Ternary alloy on the bcc lattice: how to share the energy among clusters

The infinite bcc lattice consists of the integer points (x, y, z) with all three coordinates even or all odd, with metric R² = x² + y² + z². Each site holds an atom X, Y or Z. An X or Y has the energy −μ, and a pair of them has V, labelled by its symmetry class and species. Z has no energy.

class | R² | example | pairs per site
1 | 3 | (0,0,0) to (1,1,1) | 4

Bound the ground-state energy per site, E₀, for (V₁_XX, V₁_YY, V₁_XY, μ_X, μ_Y) = (4, 1, −2, 7, 4), (3, 2, 1, 6, 9) and (4, 2, 3, 10, 2).

With θ and P the fractions of sites and of ordered pairs that hold those species, the energy per site is E = 4V₁_XX P₁_XX + 4V₁_YY P₁_YY + 8V₁_XY P₁_XY − μ_X θ_X − μ_Y θ_Y. If a cluster's energy ε averages to E over its symmetry images, then E₀ ≥ min ε. Equal shares divide each coefficient by the number of such terms in the cluster. Optimized shares, from a linear program, move weight between terms that are congruent under the lattice's symmetries. Consistent marginals also allow differences of congruent products that are not in H, which average to zero too. Every bound is checked exactly on all states. The clusters need not be nested, and a site's letter also stands for its value.

sites | cluster | terms in θ_X, θ_Y, P₁_XX, P₁_YY, P₁_XY | states up to symmetry
4 | a (0,0,0), b (2,0,0), c (1,−1,1), d (1,1,1) | 4, 4, 4, 4, 8 | 21
5 | a (0,0,0), b (2,2,0), c (1,1,1), d (2,0,2), e (0,2,2) | 5, 5, 4, 4, 8 | 45
6 | a (1,1,−1), b (0,0,0), c (2,0,0), d (0,2,0), e (2,2,0), f (1,1,1) | 6, 6, 8, 8, 16 | 126
8 | a (1,1,−1), b (0,0,0), c (2,0,0), d (0,2,0), e (1,−1,1), f (−1,1,1), g (1,1,1), k (0,0,2) | 8, 8, 13, 13, 26 | 771

The 4-site cluster can be checked by hand. The table below lists its states up to symmetry, with their sums of the terms in θ_X, θ_Y, P₁_XX, P₁_YY, P₁_XY, and their energies.
For (4, 1, −2, 7, 4), equal shares for (θ_X, θ_Y, P₁_XX, P₁_YY, P₁_XY) are (−7/4, −1, 4, 1, −2), which gives ε₁ ≥ −27/2.
For (3, 2, 1, 6, 9), equal shares are (−3/2, −9/4, 3, 2, 1), which gives ε₂ ≥ −9/2.
For (4, 2, 3, 10, 2), equal shares are (−5/2, −1/2, 4, 2, 3), which gives ε₃ ≥ −5.

abcd | sums of its terms | 4ε₁ | 4ε₂ | 2ε₃
ZZZZ | 0, 0, 0, 0, 0 | 0 | 0 | 0
ZZZX | 1, 0, 0, 0, 0 | −7 | −6 | −5
ZZZY | 0, 1, 0, 0, 0 | −4 | −9 | −1
ZZXX | 2, 0, 0, 0, 0 | −14 | −12 | −10
ZZXY | 1, 1, 0, 0, 0 | −11 | −15 | −6
ZZYY | 0, 2, 0, 0, 0 | −8 | −18 | −2
ZXZX | 2, 0, 1, 0, 0 | 2 | 0 | −2
ZXZY | 1, 1, 0, 0, 1 | −19 | −11 | 0
ZXXX | 3, 0, 2, 0, 0 | 11 | 6 | 1
ZXXY | 2, 1, 1, 0, 1 | −10 | −5 | 3
ZXYY | 1, 2, 0, 0, 2 | −31 | −16 | 5
ZYZY | 0, 2, 0, 1, 0 | −4 | −10 | 2
ZYXX | 2, 1, 0, 0, 2 | −34 | −13 | 1
ZYXY | 1, 2, 0, 1, 1 | −19 | −12 | 3
ZYYY | 0, 3, 0, 2, 0 | −4 | −11 | 5
XXXX | 4, 0, 4, 0, 0 | 36 | 24 | 12
XXXY | 3, 1, 2, 0, 2 | −9 | 5 | 12
XXYY | 2, 2, 0, 0, 4 | −54 | −14 | 12
XYXY | 2, 2, 1, 1, 2 | −18 | −2 | 12
XYYY | 1, 3, 0, 2, 2 | −27 | −9 | 12
YYYY | 0, 4, 0, 4, 0 | 0 | −4 | 12

For (4, 1, −2, 7, 4), take species Y where x ≡ 0 mod 2; otherwise species X (2-site cell). Its moments (θ_X, θ_Y, P₁_XX, P₁_YY, P₁_XY) are (1/2, 1/2, 0, 0, 1/2), so E₀ ≤ −27/2. The table gives a lowest state of each cluster under equal shares, and its lower bounds. Gaps, in brackets, are relative to the ordering energy (a uniformly random configuration’s energy minus this one’s), −29/9 + 27/2 = 185/18. Consistent marginals gain nothing over optimized shares on these clusters. An entry “same” repeats the bound to its left.

sites | lowest state | equal | optimized
4 | XXYY | −27/2 | same
5 | XXYXX | −72/5 (8.8%) | −27/2
6 | YXXXXY | −14 (4.9%) | −27/2
8 | XYYYXXXY | −27/2 | same

So E₀ = −27/2. On 5 sites equal shares pick XXYXX, which, averaged over the cluster's symmetries, gives ⟨aˣcʸ⟩ = 1 but ⟨aʸcˣ⟩ = 0 (aˣ is 1 if a holds X, and otherwise 0), although these are congruent.

For (3, 2, 1, 6, 9), take species Y where x ≡ 0 mod 2; otherwise species Z (2-site cell). Its moments are (0, 1/2, 0, 0, 0), so E₀ ≤ −9/2. Gaps, in brackets, are relative to the ordering energy, −17/9 + 9/2 = 47/18. Consistent marginals gain nothing over optimized shares on these clusters.

sites | lowest state | equal | optimized
4 | ZZYY | −9/2 | same
5 | YYZYY | −36/5 (103%) | −9/2
6 | ZYYYYZ | −6 (57%) | −9/2
8 | ZYYYZZZY | −9/2 | same

So E₀ = −9/2. On 5 sites equal shares pick YYZYY, which gives ⟨cʸ⟩ = 0 but ⟨aʸ⟩ = 1.

For (4, 2, 3, 10, 2), take species X where x ≡ 0 mod 2; otherwise species Z (2-site cell). Its moments are (1/2, 0, 0, 0, 0), so E₀ ≤ −5. Gaps, in brackets, are relative to the ordering energy, 4/3 + 5 = 19/3. Consistent marginals gain nothing over optimized shares on these clusters.

sites | lowest state | equal | optimized
4 | ZZXX | −5 | same
5 | XXZXX | −8 (47%) | −5
6 | ZXXXXZ | −20/3 (26%) | −5
8 | ZXXXZZZX | −5 | same

So E₀ = −5. On 5 sites equal shares pick XXZXX, which gives ⟨cˣ⟩ = 0 but ⟨aˣ⟩ = 1.

The linear programs for the two largest clusters took 0.06 s on 6 sites and 0.3 s on 8 sites.